An electron in a layer with an electric field: local-energy bounds

In effective atomic units, H = −½ d²/dz² + 0.1z acts in the 1D continuum region 0 < z < 6, with ψ = 0 on both walls. The electric force is 0.1, towards the left wall. Bound E, the lowest level, from both sides.

Bounds, including intermediate ones, are rounded outwards (lower ones down, upper ones up). Gaps and shortfalls come from the printed numbers.

Since 0.1z ≥ 0, and the lowest level without it is at least 0.137, E ≥ 0.1370.

Put z = 6x and write ψ = f(x). On 0 < x < 1,
  Hf = [−5f″ + 216x f]/360.
The boundary conditions are f(0) = 0 and f(1) = 0. If f > 0 inside, E lies between the extremes of the local energy e = Hf/f (Barta). For e to stay finite, f needs f″(0) = 0 and f″(1) = 0.

For f = a₀ + a₁x + a₂x² + a₃x³ + a₄x⁴ that means a₀ = 0, a₂ = 0, a₀ + a₁ + a₂ + a₃ + a₄ = 0 and a₂ + 3a₃ + 6a₄ = 0, so f = x − 2x³ + x⁴ = x(1 − x)(1 + x − x²). Then e = (5 + 18x + 18x² − 18x³)/(30 + 30x − 30x²), which is least at x = 0 and greatest at x = 1, so 1/6 ≤ E ≤ 23/30.

Degree 5 allows:
  f = x(1 − x)(2 + 2x − 6x² + 3x³) = 2x − 8x³ + 9x⁴ − 3x⁵,
  f′ = 2 − 24x² + 36x³ − 15x⁴,
  f″ = −48x + 108x² − 60x³,
  360·Hf = 240x − 108x² + 300x³ − 1728x⁴ + 1944x⁵ − 648x⁶,
  e = (20 + 11x + 36x² − 108x³ + 54x⁴)/(60 + 60x − 180x² + 90x³).
Expand both polynomials in x^j(1 − x)^(4 − j):
j | numerator | denominator | ratio
0 | 20 | 60 | 0.333
1 | 91 | 300 | 0.303
2 | 189 | 360 | 0.525
3 | 77 | 150 | 0.513
4 | 13 | 30 | 0.433
The denominators are positive, so f has no other zero and e is a weighted mean of the ratios. Rows 1 and 2 prove 0.303 ≤ E ≤ 0.525. Subdivision sharpens that to 0.329 ≤ E ≤ 0.481, with e least near x = 0.05.

Degree 9 does better:
  f = x(1 − x)(23 + 23x − 89x² − 10x³ + 192x⁴ − 212x⁵ + 98x⁶ − 17x⁷) = 23x − 112x³ + 79x⁴ + 202x⁵ − 404x⁶ + 310x⁷ − 115x⁸ + 17x⁹,
  f′ = 23 − 336x² + 316x³ + 1010x⁴ − 2424x⁵ + 2170x⁶ − 920x⁷ + 153x⁸,
  f″ = −672x + 948x² + 4040x³ − 12120x⁴ + 13020x⁵ − 6440x⁶ + 1224x⁷,
  360·Hf = 3360x + 228x² − 20200x³ + 36408x⁴ − 48036x⁵ + 75832x⁶ − 93384x⁷ + 66960x⁸ − 24840x⁹ + 3672x¹⁰,
  e = (840 + 897x − 4153x² + 4949x³ − 7060x⁴ + 11898x⁵ − 11448x⁶ + 5292x⁷ − 918x⁸)/(2070 + 2070x − 8010x² − 900x³ + 17280x⁴ − 19080x⁵ + 8820x⁶ − 1530x⁷).
Expand both polynomials in x^j(1 − x)^(8 − j):
j | numerator | denominator | ratio
0 | 840 | 2070 | 0.4058
1 | 7617 | 18630 | 0.4089
2 | 25646 | 64440 | 0.3980
3 | 45908 | 110430 | 0.4157
4 | 45585 | 109980 | 0.4145
5 | 28523 | 69210 | 0.4121
6 | 11438 | 27540 | 0.4153
7 | 2676 | 6480 | 0.4130
8 | 297 | 720 | 0.4125
Rows 2 and 3, rounded outwards, prove 0.3979 ≤ E ≤ 0.4158. Subdivision sharpens that to 0.4057 ≤ E ≤ 0.4137, with e least at x = 0.

The next level is Δ ≈ 0.446 higher. Polynomials fitted to flatten e about a numerical solution's energy, checked exactly, give:
degree | lower | upper | gap/Δ | seconds
6 | 0.390 | 0.445 | 0.12 | 0.007
8 | 0.4069 | 0.4121 | 0.012 | 0.01
10 | 0.40938 | 0.40986 | 0.0011 | 0.01
12 | 0.4096180 | 0.4096279 | 2.2e-5 | 0.02
15 | 0.409622870 | 0.409622920 | 1.1e-7 | 0.03

At E ≈ 0.4096 the eigenfunction's series begins x − 4.92x³ + 3.6x⁴ + 7.25x⁵, and f/23 begins x − 4.87x³ + 3.43x⁴ + 8.78x⁵. The printed f of degree 9 has ⟨z⟩ ≈ 2.480, against 2.469 for the eigenfunction (both uncertified). Its bounds are 0.018 Δ apart, while its mean energy is only 3.1e-5 Δ above E (from unrounded values). The comparison bound falls short of the best upper bound by 0.61 Δ (potential's minimum).

The lowest level of H + gz is concave in g, with slope ⟨z⟩. Local-energy bounds put it above 0.4120896 at g = 0.001, above 0.4071515 at g = −0.001 and below 0.4096229 at g = 0. The two chords give 2.4667 ≤ ⟨z⟩ ≤ 2.4714.